Three qubits on a chain with XY exchange, and one mode with transverse coupling

With Pauli matrices X, Y, Z and an untruncated oscillator a, in units of a's quantum,
H = 0.25(Z₁ + Z₂ + Z₃) − 0.25(X₁X₂ + Y₁Y₂ + X₂X₃ + Y₂Y₃) + a†a + 0.6(X₁ − X₂ + X₃)(a + a†).
Bound the ground energy E from below, by sums of squares and by constraints on the ground state's moments.

Bounds are rounded outwards (lower ones down, upper ones up). Gaps and percentages come from the printed numbers, unless stated otherwise.

H is real and commutes with Z₁Z₂Z₃(−1)^(a†a) and the relabelling (3 → 1, 1 → 3). A Ritz state with up to 20 quanta gives E ≤ −2.81408, which is S ≈ 1.86 below the uncoupled level at −0.957. Dropping the square A†A with A = 0.6(X₁ − X₂ + X₃) + a leaves −1.08 + 0.25(Z₁ + Z₂ + Z₃) + 0.47(X₁X₂ + X₂X₃) − 0.25(Y₁Y₂ + Y₂Y₃) − 0.72X₁X₃, so E ≥ −2.9805, a gap of 0.089 S.

Any other squares A†A may be dropped too, if what remains acts on the qubits alone. Letting A combine a, a† and qubit operators of the same symmetry gives −2.8419, closing 83% of that gap. Further terms in A, the best pair first, with the runners-up in brackets:
X₁X₃a and X₁X₃a†: −2.8183, 97% closed (in their place, the pair with Z₁Z₂Z₃a would reach about −2.8320 and that with Y₁Z₂Y₃a −2.8327).

Allowing every A that is linear in the oscillator is the same as minimizing ⟨H⟩ over moments of degree 2 with all ⟨A†A⟩ ≥ 0, and gives −2.8160. An eigenstate also has ⟨[H, O]⟩ = 0, which that optimum violates. Of the most violated cases, these four gain most, with shares from unrounded bounds:
[H, X₁Z₃a] = −0.6Z₃ − 0.6iX₁Y₃ + 0.6X₁X₂Z₃ − X₁Z₃a + 0.5iY₁Z₃a + 0.5i(X₁X₂Y₃a − X₁Y₂X₃a + Z₁Y₂Z₃a) − 1.2i(X₁Y₃a² + X₁Y₃a†a) has the mean −0.035. Imposed alone, it closes 8.6% of what is left.
[H, X₁Z₂Z₃a] = −0.6Z₂Z₃ + 0.6i(X₁Y₂Z₃ − X₁Z₂Y₃) + 0.5iY₂Z₃a − X₁Z₂Z₃a + 0.5iY₁Z₂Z₃a + 1.2i(X₁Y₂Z₃a² + X₁Y₂Z₃a†a − X₁Z₂Y₃a² − X₁Z₂Y₃a†a) has the mean 0.038. Imposed alone, it closes 7.1% of what is left.
[H, Z₁X₂a] = 0.6Z₁ − 0.6iY₁X₂ − 0.6Z₁X₂X₃ + 0.5iY₁a − Z₁X₂a + 0.5iZ₁Y₂a + 0.5iZ₁Z₂Y₃a − 1.2i(Y₁X₂a² + Y₁X₂a†a) has the mean 0.030. Imposed alone, it closes 6.7% of what is left.
[H, X₁Y₂Y₃a] = −0.6Y₂Y₃ + 0.6i(X₁Y₂Z₃ − X₁Z₂Y₃) + 0.5i(Z₁Y₃a − Z₂Y₃a) − 0.5i(X₁X₂Y₃a + X₁Y₂X₃a − Y₁Y₂Y₃a) − X₁Y₂Y₃a + 1.2i(X₁Y₂Z₃a² + X₁Y₂Z₃a†a − X₁Z₂Y₃a² − X₁Z₂Y₃a†a) has the mean 0.027. Imposed alone, it closes 4.4% of what is left.
A ground state has ⟨O†[H, O]⟩ ≥ 0 as well, since O cannot lower its energy. One case limits the fourth moment:
O = a²: ⟨1.2(X₁a†²a − X₂a†²a + X₃a†²a) + 2a†²a²⟩ ≤ 0.

In the table O runs over the products whose commutator fits the degree, and ⟨Oᵢ†[H, Oⱼ]⟩ is a positive matrix. A row keeps the bound from a subset of its constraints if that came out higher.
constraints | moments | lower bound | gap/S | time
degree 2: squares | 67 | −2.8160 | 0.0010 | 20 ms
and [H, O] | 67 | −2.81445 | 2.0e-4 | 30 ms
and O†[H, O] | 67 | −2.81445* | 2.0e-4 | 0.2 s
degree 4: squares alone | 161 | −2.8160 | 0.0010 | 0.2 s
and O†[H, O] for O = a² | 161 | −2.8155 | 7.6e-4 | 0.1 s
and [H, O] | 161 | −2.81421 | 7.0e-5 | 0.2 s
and O†[H, O] | 161 | −2.81421* | 7.0e-5 | 2 s
*Proved, but the solver was too inaccurate to tell whether these constraints give more.
Squares of degree 4 alone gain nothing, as their quartic terms cannot cancel. The solver's residuals are bounded with the ground state's ‖aᵏψ‖ ≤ 1.8ᵏ, which follows from taking those powers for O. Maximizing ⟨H⟩ under the last row's constraints gives E ≤ −2.8111 with no trial state.

With ⟨H⟩ held below the Ritz bound, the sixth row encloses these moments of the equal mixture of ground states:
moment | first row's optimum (uncertified) | proved
⟨Z₁⟩ | −0.151 | [−0.147, −0.144]
⟨Z₂⟩ | −0.161 | [−0.1681, −0.1674]
⟨X₁X₂⟩ | −0.974 | [−0.9723, −0.9714]
⟨Y₁Y₂⟩ | 0.072 | [0.0673, 0.0683]
⟨X₁a⟩ | −1.747 | [−1.749, −1.745]
⟨X₂a⟩ | 1.739 | [1.736, 1.739]
⟨a²⟩ | 3.139 | [3.136, 3.142]
⟨a†a⟩ | 3.128 | [3.122, 3.131]